An electron and a repulsive charge in a quarter disc: Temple and Lehmann bounds

In effective atomic units, H = −½∇² + 1/r acts in the 2D continuum region r < 2, 0 < φ < π/2, with ψ = 0 at r = 2 and ψ = 0 on the flat part of the boundary. Enclose E, the second level with the angular factor sin 2φ. Levels are counted within that sector.

Bounds, including intermediate ones, are rounded outwards (lower ones down, upper ones up). Gaps and percentages come from the printed numbers.

If E < ρ ≤ E₃, the third level, then (H − E)(H − ρ) ≥ 0. That gives Temple's E ≥ ⟨H⟩ − variance/(ρ − ⟨H⟩) whenever ⟨H⟩ < ρ. Since 1/r ≥ 0.5, and the third level without it is at least 16.87, E₃ ≥ 17.37. Rounding down, take ρ = 17.3.

The angular factor is an eigenfunction of the angular Laplacian with eigenvalue −4. Put r = 2x and write the radial function as r² f(x). On 0 < x < 1,
  Hf = [−x f″ − 5f′ + 4f]/(8x).
The measure is x⁵ dx, and f needs f(1) = 0. The first four basis functions are
  f₁ = 1 − x,  Hf₁ = (9/8)/x − 1/2
  f₂ = x − x²,  Hf₂ = −(5/8)/x + 2 − ½x
  f₃ = x² − x³,  Hf₃ = −3/2 + (25/8)x − ½x²
  f₄ = x³ − x⁴,  Hf₄ = −(21/8)x + (9/2)x² − ½x³
i, j | ⟨fᵢ, fⱼ⟩ | ⟨fᵢ, Hfⱼ⟩ | ⟨Hfᵢ, Hfⱼ⟩
1, 1 | 1/168 | 43/1680 | 511/3840
1, 2 | 1/252 | 1/56 | 3011/26880
2, 2 | 1/360 | 1/72 | 613/5376
1, 3 | 1/360 | 53/4032 | 453/4480
2, 3 | 1/495 | 223/20160 | 115/1008
3, 3 | 1/660 | 37/3960 | 19627/161280
1, 4 | 1/495 | 29/2880 | 191/2016
2, 4 | 1/660 | 19/2112 | 4583/40320
3, 4 | 1/858 | 7/880 | 10687/84480
4, 4 | 1/1092 | 241/34320 | 11453/84480

The 2×2 secular equation 10ε² − 153ε + 465 = 0 has roots 4.1827 and 11.118 (rounded up), so E ≤ 11.118. Lehmann's vector, which maximizes the Temple bound, is near
  f = f₁ − f₂ = 1 − 2x + x²,
  Hf = (7/4)/x − 5/2 + ½x,
with ⟨H⟩ = 19/4 ≈ 4.750 and variance 6.500. Subtracting 6.500/12.55 ≈ 0.518 gives E ≥ 4.232.
The 3×3 secular equation 896ε³ − 32928ε² + 325996ε − 849629 = 0 has roots 4.1481, 10.209 and 22.394 (rounded up), so E ≤ 10.209. Lehmann's vector is near
  f = 9f₁ − 22f₂ + 12f₃ = 9 − 31x + 34x² − 12x³,
  Hf = (191/8)/x − 133/2 + (97/2)x − 6x²,
with ⟨H⟩ = 757/74 ≈ 10.230 and variance 5.596. Subtracting 5.596/7.07 ≈ 0.792 gives E ≥ 9.438.
The 4×4 secular equation ε⁴ − 73.15000ε³ + 1638.202ε² − 13216.39ε + 31556.97 ≈ 0 has roots 4.1472, 9.9605, 19.151 and 39.893 (rounded up), so E ≤ 9.9605. Lehmann's vector is near
  f = 5f₁ + 11f₂ − 50f₃ + 32f₄ = 5 + 6x − 61x² + 82x³ − 32x⁴,
  Hf = −(5/4)/x + 189/2 − (983/4)x + 169x² − 16x³,
with ⟨H⟩ = 140479/14020 ≈ 10.020 and variance 1.454. Subtracting 1.454/7.28 ≈ 0.200 gives E ≥ 9.820.

More polynomials close the gap, which is given relative to Δ = E₃ − E ≈ 8.18:
functions | Ritz upper | Temple with Ritz's vector | Lehmann lower | gap/Δ | seconds
2 | 11.2 | 1.3 | 4.2 | 0.86 | 0.002
3 | 10.21 | 9.21 | 9.46 | 0.092 | 0.003
4 | 9.97 | 9.46 | 9.82 | 0.018 | 0.004
5 | 9.934 | 9.889 | 9.918 | 0.0020 | 0.005
7 | 9.93016 | 9.92967 | 9.92994 | 2.7e-5 | 0.008
9 | 9.93013548 | 9.93013370 | 9.93013475 | 8.9e-8 | 0.01

The lower bound that each floor gives, with four functions (the last is min Hψ/ψ for a polynomial with two nodes):
floor | ρ | Lehmann
potential's minimum | 17.37 | 9.829
local energy | 18.1 | 9.847
At ρ = 17.3, raising the lower bound from 9.82 to 9.93013475 closes 73% of the 4-function gap.

Local-energy bounds on the same level with ∂ψ/∂r = −σψ at r = 2:
σ | lower | upper
0 | 6.5920 | 6.5921
0.5 | 6.8628 | 6.8629
5 | 8.4639 | 8.4640
∞ (ψ = 0) | 9.9301 | 9.9302